Consistent marginals for the spin-(5/2, 1) Heisenberg chain with a staggered field along z

Each cell n ∈ ℤ has spins aₙ and bₙ of lengths 5/2 and 1 (ħ = 1), and

H = Σₙ [aₙ·bₙ + bₙ·aₙ₊₁ + 0.5 aᶻₙ − 0.5 bᶻₙ].

Bound the ground-state energy per cell, e, by requiring a cluster's density matrix to look translation invariant.

Gaps and percentages come from the printed, rounded numbers, unless stated otherwise.

On the consecutive sites a₁, b₁, a₂, b₂ (written a₁…b₂), sharing each term equally among its copies gives

K = (1/2) (a₁·b₁ + a₂·b₂) + b₁·a₂ + (1/4) (aᶻ₁ + aᶻ₂) − (1/4) (bᶻ₁ + bᶻ₂),

whose translates add up to H. The lowest sectors of K begin at −7.7383 for total Sᶻ = −3 (27 states), −7.333 for −2 (36) and −6.915 for −1 (43). So e ≥ −7.739 (bounds are verified and rounded outwards). Averaged over translations, the true state has the same reduced density matrix (marginal) on a₁b₁ and a₂b₂, and minimizing ⟨K⟩ under that condition raises the bound to −7.556. To see what matters, each row below requires one more operator to have the same mean on all its copies in the cluster. Each was picked for its gain and simplicity, from up to 13 tried at that step.

operator | copies' means in the previous optimal density matrix | e ≥ | part of the full gain so far | lost if only this row is dropped (from unrounded values)
aₙ·bₙ | −2.68, −3.28 | −7.624 | 63% | 37%
bᶻₙ | 0.83, 0.96 | −7.573 | 91% | 22%
aᶻₙ | −2.414, −2.346 | −7.556 | 100% | 9%

The multipliers of these conditions add terms that cancel between translates. Rounded, they give the certificate

K′ = 0.85 a₁·b₁ + 0.15 a₂·b₂ + b₁·a₂ − 0.1 aᶻ₁ + 0.6 aᶻ₂ − 0.85 bᶻ₁ + 0.35 bᶻ₂.

The lowest sectors of K′ begin at −7.458 for total Sᶻ = −5, −7.545 for −4 and −7.5561 for −3. So e ≥ −7.557. The last row's −7.556 uses the multipliers before rounding, in a separate certificate.

Matrix-product states of bond dimension χ give e ≤ −7.467 (χ = 2), −7.5054 (χ = 4) and −7.5066 (χ = 8 to 32). The best product state found has −6.7500, so the correlation energy is about 0.7566. The table's three lower bounds impose no condition, equal means for the terms of H, and equal marginals. The gap from the third to −7.5066 is given relative to the correlation energy.

best cluster tried of each length | states | no condition | terms of H | marginals | gap | time
a₁b₁a₂ | 108 | −7.620 | −7.620 | −7.620 | 15% | 0.1 s
a₁…b₂ | 324 | −7.739 | −7.556 | −7.556 | 6.5% | 0.2 s
a₁…a₃ | 1944 | −7.569 | −7.5134 | −7.5131 | 0.86% | 8 s

Hence −7.5131 ≤ e ≤ −7.5066. The lower bound comes from the marginals on a₁…a₃, by a separate certificate that is not printed. On a₁…a₃, operators outside H close 4% of the gap left at −7.5134.

uncertified mean | optimum on 4 spins | on 5 | trial state
aₙ·bₙ | −2.979 | −2.948 | −2.941
bₙ·aₙ₊₁ | −2.979 | −2.948 | −2.941
aᶻₙ | −2.349 | −2.366 | −2.374
bᶻₙ | 0.849 | 0.868 | 0.874

The optimum has entropy under 0.01 bits on a₁…b₂ but 0.75 on a₁b₁, a drop that no translation-invariant state can have. On a₁…a₃ the drop is 0.12 bits.

With coefficient g on O = −aᶻₙ + bᶻₙ, equal marginals within a₁…b₂ and freshly optimized trial states with χ ≤ 16 give:

g | e ≥ | e ≤ | product state | gap | ⟨O⟩ at the optimum | in the trial state
−0.25 | −6.766 | −6.701 | −5.875 | 7.9% | 3.118 | 3.191
−0.5 | −7.556 | −7.5066 | −6.7500 | 6.5% | 3.197 | 3.248
−0.75 | −8.363 | −8.323 | −7.625 | 5.7% | 3.253 | 3.289
−1 | −9.181 | −9.150 | −8.500 | 4.8% | 3.293 | 3.320
−1.5 | −10.843 | −10.821 | −10.250 | 3.9% | 3.348 | 3.363